Ising complete graph of five spins with a mode that stretches one bond and shortens another

With Pauli matrices X, Y, Z, and no cut-off on the quanta, whose energy is the unit,
H = h + a†a + gV(a + a†), g = 0.5,
h = 0.5(X₁ + X₂ + X₃ + X₄ + X₅) + 0.5(Z₁Z₂ + Z₁Z₃ + Z₁Z₄ + Z₁Z₅ + Z₂Z₃ + Z₂Z₄ + Z₂Z₅ + Z₃Z₄ + Z₃Z₅ + Z₄Z₅),
V = Z₁Z₂ − Z₃Z₄.
Enclose the lowest energy E.

Bounds are rounded outwards (lower ones down, upper ones up). Gaps come from the printed numbers.

h has the lowest level −3.018. With |A|² = A†A, dropping |a + gV|² leaves h − 0.25V² ≥ −3.539, where
V² = 2 − 2Z₁Z₂Z₃Z₄.
The bound ignores the commutators
C = [h, V] = −i(Y₁Z₂ + Z₁Y₂ − Y₃Z₄ − Z₃Y₄),
D = [V, C] = −2(X₁ + X₂ + X₃ + X₄),
C†C = 4 + 2(X₁X₂ + X₃X₄) − 2(Y₁Z₂Y₃Z₄ + Y₁Z₂Z₃Y₄ + Z₁Y₂Y₃Z₄ + Z₁Y₂Z₃Y₄).

Eigenstates have ⟨[H, Va]⟩ = ⟨(C − V)a − gV²⟩ = 0. Adding cg times this and its adjoint turns the square into |a + g(1 − c)V − gcC|², and leaves h − g²[(1 + c²)V² − c(1 − c)D + c²C†C]. Its lowest level, a lower bound on E for any c, is at least −3.359 at c = 0.15, −3.339 at 0.2, −3.338 at 0.25, −3.358 at 0.3 and −3.458 at 0.4 (near the best of eleven values tried, 10 ms in all). For c = 0.25 the operator is
h − 0.265625V² + 0.046875D − 0.015625C†C = −0.59375 + 0.40625(X₁ + X₂ + X₃ + X₄) + 0.5X₅ − 0.03125(X₁X₂ + X₃X₄) + 0.5(Z₁Z₂ + Z₁Z₃ + Z₁Z₄ + Z₁Z₅ + Z₂Z₃ + Z₂Z₄ + Z₂Z₅ + Z₃Z₄ + Z₃Z₅ + Z₄Z₅) + 0.03125(Y₁Z₂Y₃Z₄ + Y₁Z₂Z₃Y₄ + Z₁Y₂Y₃Z₄ + Z₁Y₂Z₃Y₄) + 0.53125Z₁Z₂Z₃Z₄.

The adiabatic bound works with the coordinate q = (a + a†)/2 instead. The zero-point energy of an oscillator of frequency κ gives a†a ≥ (1 − κ²)q² − (1 − κ)/2, and what is left can be minimized at each q. The lowest level of h + qV is concave in q, so it lies above its chords, and its slope is at most 2 in size. At q = 0, ±0.2, …, ±1.2 it is at least −3.018, −3.056, −3.167, −3.343, −3.572, −3.843, −4.145. With κ = 0.45 the worst piece is −2.656 − 1.145q + 0.7975q² − 0.275, at q ≈ 0.718, so E ≥ −3.342. A finer and wider grid gives −3.337 at κ = 0.45, and a coherent state at q = 0 gives E ≤ −3.017.

Ritz gives −3.171 with 1 quantum, −3.208 with 2, −3.22160 with 4 and −3.2220887 with 8. From below, E ≥ x if every 32×32 pivot Fₙ = h + n − x − (n + 1)g²VFₙ₊₁⁻¹V is positive, where a completed square shows Fₙ ≥ n/2 for large n. With that and Ritz at 17 quanta, E is in [−3.2220889, −3.2220888] (60 ms). Relative to the shift from h's level (≈ 0.204) the gaps are 155% (square), 57% (commutator) and 56% (adiabatic).

uncertified means | h | V² | D | C†C
lowest level at c = 0 | −2.94 | 2.38 | 7.18 | 6.18
at c = 0.25 | −2.94 | 2.37 | 7.09 | 6.20
Ritz state, with ⟨a†a⟩ ≈ 0.16 | −2.82 | 2.26 | 6.61 | 7.66

As g varies, with the lower bounds on the left:
g | square | commutator (c) | adiabatic (κ) | E | coherent state
0.125 | −3.047 | −3.034 (0.2) | −3.033 (0.97) | [−3.028, −3.027] | −3.017
0.25 | −3.135 | −3.085 (0.2) | −3.083 (0.88) | [−3.059, −3.058] | −3.017
0.375 | −3.293 | −3.181 (0.2) | −3.172 (0.7) | [−3.118, −3.117] | −3.017
0.5 | −3.539 | −3.338 (0.25) | −3.337 (0.45) | [−3.223, −3.222] | −3.017
0.75 | −4.382 | −3.999 (0.25) | −4.209 (0.15) | [−3.823, −3.822] | −3.740
1 | −5.806 | −5.474 (0.1) | −5.813 (0.05) | [−5.343, −5.342] | −5.325